Diffusion coefficient of a generalized exclusion process with up to 3 particles a site

Each site of an infinite chain holds 0 to 3 particles. Strings of adjacent sites change at these rates:
10 ⇌ 01: 3 both ways
11 ⇌ 02: 1 both ways
12 ⇌ 03: 4 both ways
20 ⇌ 11: 1 both ways
21 ⇌ 12: 1 both ways
22 ⇌ 13: 1 both ways
30 ⇌ 21: 4 both ways
31 ⇌ 22: 1 both ways
32 ⇌ 23: 4 both ways
In equilibrium the sites are independent, and 0, 1, 2, 3 have probabilities 8/15, 4/15, 2/15, 1/15. Particles are conserved, so there is no gap: if nothing else is conserved, hydrodynamics predicts that a wave of small wave number k relaxes at the rate Dk². Bound the Green–Kubo coefficient D.

Bounds are rounded outwards (lower ones down, upper ones up). Percentages come from the printed bounds, and the one after “at least” is rounded down.

The density is 11/15, and the particle number's variance per site is χ = 194/225. By the Varadhan–Spohn formula, Dχ is the infimum of ΣPc(d + δG)². The sum is over the forward moves, of probability P, rate c and particle displacement d, and δG is the change in any weighted count G of local patterns. G = 0 gives Dχ ≤ (32/225)(3) + (16/225) + (8/225)(4) + (16/225) + (8/225) + (4/225) + (8/225)(4) + (4/225) + (2/225)(4) = 24/25, so D ≤ 108/97.

Upper bounds. Let N count a pattern, with * for any site. Scaling one count optimally removes b²/A, where b = ΣPc·d·δG and A = ΣPc·δG². For G = N(12) − N(21), the flux Pc, in units of 1/50625, splits by (d, δG) as (1, −1): 12176, (1, 0): 27328, (1, 1): 7936, (1, 2): 1160. The distinct gains from a pattern of up to 2 sites that contains no 0, alone or less its mirror image:
G | b | A | D ≤
N(12) | −64/3375 | 0.3429 | 1.113
N(23) | 16/3375 | 0.06906 | 1.114
N(12) − N(21) | −128/3375 | 0.4889 | 1.110
N(23) − N(32) | 32/3375 | 0.1824 | 1.113
Together, N(12) − N(21) and N(23) − N(32) have A = [[24752,4848], [4848,9232]]/50625 and b = (−128/3375, 32/3375). The weights −A⁻¹b = (0.0978, −0.103) remove b·A⁻¹b, and give D ≤ 1.108.

Lower bounds. Take other reversible rates a, of either sign, on the same moves, such that forward minus backward rates in a window equal h(window less its last site) − h(window less its first). Then ΣPa·δG = 0 for every G, and Cauchy–Schwarz gives Dχ ≥ (ΣPad)²/Σ(Pa²/c).
With each rule padded to 2 sites, take a = 4 for 10→01, 1 for 11→02, 5 for 12→03, 1 for 20→11, 2 for 21→12, 1 for 22→13, 5 for 30→21, 1 for 31→22, 4 for 32→23. Then h = 4[1] + [2] + 5[3], where brackets test a pattern. So Dχ ≥ (272/225)²/(1052/675), and D ≥ 1.087.

Optimizing over all patterns, or all such rates, within a window:
sites | independent choices of a | D ≥ | D ≤ | seconds
2 | 3 | 1.089 | 1.1080 | 0.01
3 | 3 | 1.089 | 1.10748 | 0.08
4 | 24 | 1.1062 | 1.10742 | 1
5 | 78 | 1.10658 | – | 1

So 1.10658 ≤ D ≤ 1.10742, a width of 0.076% of the upper bound. The uncorrelated estimate G = 0 is too high by at least 0.54%. With the same rates at other densities (a on 4 sites, G on 3):
density | bound from G = 0 | D ≥ | D ≤
363/6175 | 2.504 | 2.503 | 2.504
51/259 | 1.832 | 1.827 | 1.829
129/65 | 1.108 | 1.102 | 1.104
2547/935 | 2.025 | 2.023 | 2.024